Seven quantum particles joined as a network of 9 bonds: bounds from springs

Seven distinguishable particles of mass 1, except that number 2 has mass 10, move in the two-dimensional continuum at zero total momentum. They are bonded along 12, 15, 23, 26, 27, 34, 45, 46, 56, and H = Σpᵢ²/2mᵢ + Σ_bonds v(r), with ħ = 1. Bound the ground-state energy E for v = √r and v = r⁶.

Bounds are rounded outwards (lower ones down, upper ones up), and the constants in their formulas in the safe direction. Percentages come from the printed numbers.

If the kinetic energy is at least Σap², with each p conjugate to its bond, then E is at least the sum of the lowest levels e(a) of ap² + v. The naive split divides each particle's 1/2m equally among its bonds. Any springs kr²/2 on the bonds give a split that wastes nothing: if their ground state has ⟨r²⟩ = D on a bond, then a = kD²/2 and p = Σₗ⟨rₗ·r⟩pₗ/⟨r²⟩ (optimized Hall–Post). In the tables D, a and e are rounded down in turn, and sums count each bond of a row. For k = 1 the normal modes' z = ω² solve (z² − 6z + 7)(5z⁴ − 42z³ + 114z² − 118z + 40) = 0, and are 0.704, 1.16, 1.59, 2.33, 4.20, 4.41, so Σω = ΣD ≈ 8.85.
bonds | naive a | D | a
12, 23 | 1/4 + 1/80 = 21/80 | 0.84145 | 0.35401
15, 34 | 1/4 + 1/6 = 5/12 | 1.13676 | 0.64611
26 | 1/80 + 1/6 = 43/240 | 0.75478 | 0.28484
27 | 1/80 + 1/2 = 41/80 | 1.04532 | 0.54634
45 | 1/6 + 1/6 = 1/3 | 1.04510 | 0.54611
46, 56 | 1/6 + 1/6 = 1/3 | 1.02594 | 0.52627

For v = √r, scaling gives e(a) ≥ 1.51575 a^(1/5). The best springs obey k ∝ 1/D^(3/4), solved by iteration (0.08 s) and rounded.
bond | naive e | e at k = 1 | tuned k | D | a | e
12 (×2) | 1.159 | 1.2314 | 0.9 | 0.91823 | 0.37941 | 1.2486
15 (×2) | 1.272 | 1.3889 | 0.68 | 1.32765 | 0.59930 | 1.3682
26 | 1.074 | 1.1790 | 1 | 0.79942 | 0.31953 | 1.2065
27 | 1.326 | 1.3431 | 0.72 | 1.23137 | 0.54585 | 1.3428
45 | 1.216 | 1.3430 | 0.73 | 1.21948 | 0.54280 | 1.3413
46 (×2) | 1.216 | 1.3331 | 0.75 | 1.17047 | 0.51375 | 1.3267
Summing over bonds gives E ≥ 10.910 (naive), 11.7719 (k = 1) and 11.7776 (tuned k). Parabolas α + 0.433 kr²/2 that touch v lie above it, so envelope theory gives Σα + Σω ≤ 7.691 + 7.791 × √0.433, and E ≤ 12.818. A Gaussian with variances sD has ⟨H⟩ ≤ 1.9476/s + 9.9542 s^(1/4), so E ≤ 11.848 at s = 0.822. Write it as exp(−ρ²/4s). Any function of this hyperradius ρ sees at most −0.64920∇² + 5.4336 √ρ in 12 dimensions, the operator that reproduces those terms, so E ≤ 11.832.
Thus 11.7776 ≤ E ≤ 11.832. Relative to the best upper bound, the three splits fall short by 7.8%, 0.51% and 0.46%, and the envelope misses by 8.3%. Tuning the springs closes 9% of the gap left at k = 1.

For v = r⁶, scaling gives e(a) ≥ 2.60938 a^(3/4). The best springs obey k ∝ D², solved by iteration (0.06 s) and rounded.
bond | naive e | e at k = 1 | tuned k | D | a | e
12 (×2) | 0.956 | 1.1975 | 0.67 | 0.9732 | 0.3172 | 1.1029
15 (×2) | 1.353 | 1.8804 | 1 | 1.1896 | 0.7075 | 2.0129
26 | 0.718 | 1.0173 | 0.58 | 0.9019 | 0.2358 | 0.8829
27 | 1.580 | 1.6581 | 0.88 | 1.1148 | 0.5468 | 1.6592
45 | 1.144 | 1.6576 | 0.88 | 1.1113 | 0.5433 | 1.6512
46 (×2) | 1.144 | 1.6122 | 0.88 | 1.1139 | 0.5459 | 1.6571
Summing over bonds gives E ≥ 10.348 (naive), 13.7132 (k = 1) and 13.7391 (tuned k). Parabolas α + 2.91 kr²/2 that touch v lie below it, so envelope theory gives Σα + Σω ≥ −4.622 + 8.126 × √2.91, and E ≥ 9.239. A Gaussian with variances sD has ⟨H⟩ ≤ 2.0316/s + 550.43 s³, so E ≤ 14.464 at s = 0.187. Functions of its hyperradius see at most −0.67720∇² + 0.20478 ρ⁶ in 12 dimensions, so E ≤ 14.220.
Thus 13.7391 ≤ E ≤ 14.220. Relative to the best upper bound, the three splits fall short by 27%, 3.6% and 3.4%, and the envelope misses by 35%. Tuning the springs closes 5% of the gap left at k = 1.